The saturation field of the Kondo–Heisenberg model on the square lattice

Spin-½ electrons move on an infinite two-dimensional lattice. Each site i also has a localized spin ½, labelled i′. The bond vectors, in the lattice basis, are (1,0), (0,1). Each site has four bonds.

  H = Σ_bonds [−t T_ij + J′ S_i′·S_j′] + Σ_sites J_K S_i·S_i′,

with T_ij = Σ_σ (c†_iσ c_jσ + h.c.) and S_i the spin at i. Here t = 1, J′ = 0.5 and J_K = −4. There is n = 1 electron per site. A field adds −ω times the total Sᶻ. What is the least ω = ω_c at which the state with all spins up is a ground state?

Bounds are rounded outwards (lower ones down, upper ones up), and Lanczos's values of Δ up. Percentages come from the printed bounds.

A lower bound on ω_c. The polarized state cannot hop, and is an eigenstate of H with energy −0.75 per site. If one flipped spin changes H by Δ, a dilute gas of them wins for ω < −Δ. Apply 3 S⁻_i + S⁻_i′, summed over the cells R with phase exp(ik·R) at k = (π, π). Lanczos's recursion from this state has the diagonal elements 0.6, 7087/2405, ≈1.5631, ≈2.0297, ≈2.3753 and squared couplings 19.24, ≈15.104, ≈20.580, ≈12.708. Numbers marked ≈ are rounded from exact fractions, which the later steps use. Two vectors give Δ ≤ −2.7671, and further ones −3.9795, −4.8927 and −5.2252.
A larger basis has every configuration, up to translation, that H reaches in a few steps from a flip within one site. With 146 of them, the lowest Δ is about 0.000 at k = (0, 0), −1.194 at (0, π/2), −2.189 at (0, π), −1.931 at (π/3, π/3), −4.742 at (2π/3, 2π/3), −4.647 at (π, π/2) and −5.779 at (π, π). At k = (π, π) the proved bounds are:
steps | configurations | ω_c is at least
1 | 6 | 2.7827
2 | 14 | 4.2336
3 | 26 | 4.9417
4 | 42 | 5.3041
6 | 86 | 5.6369
9 | 182 | 5.8202
12 | 314 | 5.8932
The flip can also fall apart. A hole at k = (π, π) changes H by at most −3.0000, and a distant down electron at k = (0, 0) by at most −3.0000, so ω_c ≥ 6, which is better.

An upper bound. Spread the terms of one cell of H − ωSᶻ over equivalent places in a cluster operator h. The whole is then a positive sum of symmetric copies of h, so if all spins up is lowest in each, it is an exact ground state. The table has the least ω for which this was proved, with each type of term's total shared equally and with the shares optimized. Sites are named by position, so 10 is the site at (1,0).
row | sites | bonds | equal weights | optimized | excess over 6 | seconds
(a) | 00 01 | 1 | 6.323 | 6.323 | 5.4% | <0.1
(b) | 00 01 10 | 2 | 6.725 | 6.223 | 3.7% | 0.1
(c) | 00 01 10 11 | 4 | 6.171 | 6.171 | 2.9% | 0.3
(d) | 00 01 02 11 | 3 | 7.441 | 6.170 | 2.8% | 0.4

Row (a), with sites numbered from 1 as listed, has bonds 12. At ω = 6.33, take
  h = −2 T_12 − 4(S_1·S_1′ + S_2·S_2′)/2 + S_1′·S_2′ − 6.33(Sᶻ_1 + Sᶻ_2)/2 − 6.33(Sᶻ_1′ + Sᶻ_2′)/2.
All spins up has −7.08. With Sᶻ lower by ½, 1, 3/2, … the lowest levels exceed that by about 0.08, 0.004, 2.63, 2.12, 5.79, 6.33, 9.58, 12.66. So ω_c ≤ 6.33. The table's 6.323 has a separate certificate, not shown, with less rounded coefficients.

Row (b) has bonds 12 13. At ω = 6.23, take
  h = −2(T_12 + T_13)/2 − 2.648 S_1·S_1′ − 1.352(S_2·S_2′ + S_3·S_3′)/2 + (S_1′·S_2′ + S_1′·S_3′)/2 − 2.896 Sᶻ_1 − 3.334(Sᶻ_2 + Sᶻ_3)/2 − 3.795 Sᶻ_1′ − 2.435(Sᶻ_2′ + Sᶻ_3′)/2.
All spins up has −6.98. The levels exceed that by about 0.04, 0.003, 0.90, 0.97, 1.85, 2.05, 2.80, 3.47, 6.31, 7.80, 10.32, 12.46. So ω_c ≤ 6.23. The table's 6.223 has a separate certificate.

Row (c) has bonds 12 13 24 34. At ω = 6.18, take
  h = −2(T_12 + T_13 + T_24 + T_34)/4 − 4(S_1·S_1′ + S_2·S_2′ + S_3·S_3′ + S_4·S_4′)/4 + (S_1′·S_2′ + S_1′·S_3′ + S_2′·S_4′ + S_3′·S_4′)/4 − 6.18(Sᶻ_1 + Sᶻ_2 + Sᶻ_3 + Sᶻ_4)/4 − 6.18(Sᶻ_1′ + Sᶻ_2′ + Sᶻ_3′ + Sᶻ_4′)/4.
All spins up has −6.93. The levels exceed that by about 0.02, 0.002, 0.95, 1.12, 2.05, 2.45, 3.36, 3.92, 4.91, 5.54, 6.69, 7.30, 8.67, 9.27, 10.84, 12.36. So ω_c ≤ 6.18. The table's 6.171 has a separate certificate.

Result: 6 ≤ ω_c ≤ 6.17. So no larger complex can lie more than 0.17 per flip below the best of the trial states. The upper bound comes from row (d), by a separate certificate that is not shown.